Bose–Bose mixture on the chain of linked triangles at filling 1 + 1

Each site of the infinite chain of linked triangles (each triangle has a base AA and a tip B, and a link joins each base to the next) holds any number of bosons a and b, with n = n_a + n_b. An A site (2/3 of all) has 1 tip bond, 1 base bond and 1 link bond, and a B site has 2 tip bonds.
H = −Σ_tip K_ij − ½ Σ_base K_ij − ½ Σ_link K_ij + Σ u_i, with K_ij = a_i†a_j + b_i†b_j + h.c. and u = 8n_a(n_a − 1) + 8n_b(n_b − 1) + 24n_a n_b.
Bound e, the lowest energy per site at mean density ⟨n_a⟩ = 1 and ⟨n_b⟩ = 1.

Bounds and percentage ranges are rounded outwards (lower ends down, upper ends up). Gaps and other percentages come from the printed numbers.

Anderson's bound writes H as a sum of overlapping cluster Hamiltonians h, each at least its lowest level. A chemical potential handles the density: replacing u by v = u − 18n shifts e by −36. Each h conserves N = Σ n, so small N can be diagonalized (levels at or near the minimum are rounded down, to certified floors). For the tail of large N, h is bounded by a sum of one-site floors, since ±K_ij ≤ n_i + n_j, and minimizing over the composition gives u ≥ 8n² − 8n.
A tip bond, from A to B, has h = −K₁₂ + ½v₁ + ½v₂. For N = 0…4 the lowest levels, with their (N_a, N_b), are 0, −10 (1, 0), −18.472 (2, 0), −21.165 (3, 0), −21.3064 (4, 0). For whole n the floor is 4n² − 14n ≥ 5n − 22 on A and 4n² − 14n ≥ 5n − 22 on B, so h ≥ 5N − 44, which is at least −19 from N = 5 on.
A base bond has h = −½K₁₂ + ¼(v₁ + v₂). For N = 0…4 the lowest levels, with their (N_a, N_b), are 0, −5 (1, 0), −9.236 (2, 0), −10.583 (3, 0), −10.6532 (4, 0). For whole n the floor is 2n² − 7n ≥ 3n − 12 on each end, so h ≥ 3N − 24, which is at least −9 from N = 5 on.
A link bond has the same h as a base bond.
So e ≥ 36 + 2/3 × (−21.3064) + 1/3 × (−10.6532) + 1/3 × (−10.6532) ≥ 14.693.

For the star of bonds around an A site, let h be 0.79u − 18.55n at the centre, plus 0.18u − 4.03n − 0.57K for its tip neighbour, plus 0.05u − 0.98n − 0.25K for its base neighbour, plus 0.05u − 0.98n − 0.25K for its link neighbour. For N = 0…12 the lowest levels, with their (N_a, N_b), are 0, −18.579 (1, 0), −24.806 (2, 0), −28.885 (3, 0), −30.274 (4, 0), −31.356 (5, 0), −32.29 (6, 0), −32.629 (7, 0), −32.7747 (8, 0), −32.388 (9, 0), −31.756 (10, 0), −30.717 (11, 0), −29.384 (12, 0). For whole n the floor is 6.32n² − 25.94n ≥ 1.5n − 29.6 on the centre, 1.44n² − 6.04n ≥ 1.5n − 9.66 on one tip, 0.4n² − 1.63n ≥ 1.5n − 6.12 on one tip and 0.4n² − 1.63n ≥ 1.5n − 6.12 on one tip, so h ≥ 1.5N − 51.5, which is at least −32 from N = 13 on.
For the star of bonds around a B site, let h be 0.64u − 14.67n at the centre, plus the mean of 0.22u − 4.44n − 0.86K over its 2 tip neighbours. For N = 0…8 the lowest levels, with their (N_a, N_b), are 0, −14.7 (1, 0), −19.4 (2, 0), −21.887 (3, 0), −24.052 (4, 0), −24.87 (5, 0), −25.2427 (6, 0), −24.429 (7, 0), −23.059 (8, 0). For whole n the floor is 5.12n² − 20.65n ≥ 3n − 26.82 on the centre and 0.88n² − 3.53n ≥ 3n − 12.04 on each of 2 tips, so h ≥ 3N − 50.9, which is at least −23.9 from N = 9 on.
The stars add up to H with u replaced by u − 22.73n, so e ≥ 45.46 + 2/3 × (−32.7747) + 1/3 × (−25.2427) ≥ 15.195.

Trial states bound e from above. The best Gutzwiller product of one-site states that was found without phase separation has n = 2 on A, and n = 2 on B. On-site energy 16 and hopping 0 give, allowing 0.001 for rounding errors, e ≤ 16.001. Products of clusters of 2 sites, holding 1/2 of the tip bonds and 1/2 of the link bonds, give 15.729. Matrix-product states of bond dimension 2, 4 and 8 give 15.887, 15.701 and 15.301. Separating the species, each at density 2, in a matrix-product state, gives 1/2 × 15.286 + 1/2 × 15.286, or e ≤ 15.286.

In the table, a cluster's bonds first have equal weights within a class, each with its share of its ends. Then each u, n_a, n_b and bond gets its own weight. The chemical potential is optimized for every entry. Sectors up to the listed N (lower for a row's smaller clusters) are certified one by one, on symmetric states, which hold the lowest level by Perron–Frobenius. A star's rim is the bonds among its tips. An asterisk means that the tail's floor is reached, so a higher N could do better. Gaps from the reweighted bounds to 15.286 are relative to T = 1.47, the size of the hopping energy in the phase-separated state.
clusters | sites | N ≤ | states in the largest sector | e ≥ (equal) | e ≥ (reweighted) | gap | seconds
bonds | 2, 2, 2 | 18 | 100 | 14.693 | 14.693 | 40% | 2
pairs of adjacent bonds of one class + base bonds + link bonds | 3, 2, 2 | 9 | 162 | 14.914 | 14.922 | 25% | 0.7
triangles + link bonds | 3, 2 | 9 | 162 | 15.016 | 15.017 | 18% | 0.6
stars | 4, 3 | 12 | 7056 | 15.123 | 15.196 | 6.1% | 15
stars with their rims | 4, 3 | 14 | 14400 | 15.141 | 15.236* | 3.4% | 47

For the stars with their rims, leaving the weights of n, of u or of the bonds unoptimized gives 15.151, 15.146 or 15.162. With all weights free, also making equivalent sites agree on every P(n) up to n = 5 gives 15.240. Thus 15.240 ≤ e ≤ 15.286, and the Gutzwiller bound is too high by 48% to 52% of T.

With the hopping scaled by s, using reweighted triangles + link bonds:
s | e ≥ | Gutzwiller e ≤
1/4 | 15.942 | 16.001
1/2 | 15.759 | 16.001
3/4 | 15.447 | 16.001
5/4 | 14.487 | 16.001
3/2 | 13.878 | 16.001
2 | 12.491 | 15.689
As e is concave in s, the true hopping energy at s = 1 is at least (12.491 − 15.286)/1 = −2.795 and at most (15.286 − 15.759)/0.5 = −0.946.